⁷Li in the p3/2–p1/2 shell model with a Gaussian force

⁷Li is modelled as one proton and two neutrons outside an inert ⁴He core, in the finite basis of the orbits 0p3/2 and 0p1/2 at ε = 0 and 3 MeV. They interact only through the force v exp(−r₁₂²/b²), for oscillator orbitals of length b, with v = −36, −24, 0 and 0 MeV in triplet-even, singlet-even, triplet-odd and singlet-odd states. Bound the ground-state energy E, the lowest of 21 levels.

Bounds are rounded outwards (lower ones down, upper ones up). Gaps come from the printed numbers, and each set of other percentages is rounded to sum to 100%, counting any unlisted rest.

Diagonal elements of the interaction V, in MeV:
p3/2–p3/2, J = 0…3: −2.74, −2.57, −0.86, −3.85
p3/2–p1/2, J = 1, 2: −4.36, −3.85 (T = 0) and 0, −1.71 (T = 1)
p1/2–p1/2, J = 0, 1: −1.37, −3.08
Between J = 0 pairs in p3/2, p1/2, V ≈ [−2.74, −1.94; −1.94, −1.37].

Average over all determinants of protons (p3/2)¹, neutrons (p3/2)². Pair counts times means of the unrounded V, isospin 0 then 1, are 1.25·(−3.464) + 1.75·(−1.169) for p3/2–p3/2. With Σε = 0, this centroid gives E ≤ −6.37.

H is the sum over 3 pairs of V + (ε₁ + ε₂)/2, whose lowest eigenvalues, with their (J, T), are at least −5.269 (1, 0), −3.850 (3, 0), −3.472 (0, 1) and −2.350 (2, 0). So E ≥ 3·(−5.269) ≥ −15.81.

Minimizing ⟨H⟩ over two-body density matrices that obey necessary conditions gives a lower bound. Coupled to good angular momentum, the matrix has 15 entries, with ⟨T²⟩ ≥ 3/4. D, Q and G require ⟨O†O⟩ ≥ 0 for O = aa, a†a† and a†a, and T1 and T2 require ⟨O†O + OO†⟩ ≥ 0 for a†a†a† and a†a†a, in blocks labelled by the rank and isospin of O. Where a row's optimum clearly violates a block not yet imposed, one is named.
conditions | blocks, largest size | E ≥ | gap | violated eigenvalue | time
D | 6, 3 | −13.11 | 48% | G(1, 0): −0.26 | 20 ms
DQ | 12, 3 | −13.11 | 48% | G(1, 0): −0.26 | 20 ms
DG | 14, 4 | −11.48 | 12% | – | 30 ms
DQG | 20, 4 | −11.48 | 12% | – | 30 ms
+T1 | 27, 5 | −11.48 | 12% | – | 40 ms
+T2 | 36, 17 | −11.48 | 12% | – | 80 ms
From above, Hartree–Fock (60 ms) gives −9.55 and diagonalization (21 states, 7 ms) gives −10.93. So −11.48 ≤ E ≤ −10.93 MeV, with the lower bound from the DG row, whose own certificate isn't printed. Gaps to that upper bound are shares of 4.56 MeV, the trial state's gain below the centroid.

In the trial state, the DQG certificate's squares make up its gap of 0.55 MeV (G 89%, D 11%). Of its 8 G blocks, this matters most. Listed, from unrounded values, are the lowest eigenvalue at the DQ optimum, the MeV lost if the block is dropped, its squares' value in the trial state, and the main transitions in its leading square.
block | eigenvalue | loss | value | transitions
(1, 0) | −0.26 | 1.6 | 0.48 | 33% p3/2→p3/2, 32% p1/2→p3/2, 29% p1/2→p1/2

The orbits' occupations (uncertified), and the number of pairs in the fullest J = 0 isotriplet, with I the total spin:
optimum | p3/2 | p1/2 | pairs | ⟨I²⟩
DQ | 2.42 | 0.58 | 1.50 | −6.5
DQG | 2.51 | 0.49 | 0.94 | 1.2
+T1 | 2.51 | 0.49 | 0.94 | 1.2
+T2 | 2.51 | 0.49 | 0.94 | 1.2
Hartree–Fock | 2.60 | 0.40 | 0.58 | 7.3
diagonalization | 2.60 | 0.40 | 0.98 | 3.8

With ⟨H⟩ ≤ −10.93 added, the last rung proves that the lowest state has, on average, 2.02 to 2.88 nucleons in p3/2 and 0.12 to 0.98 in p1/2. So p3/2 holds at least 0.12 fewer than the 3 of simple filling.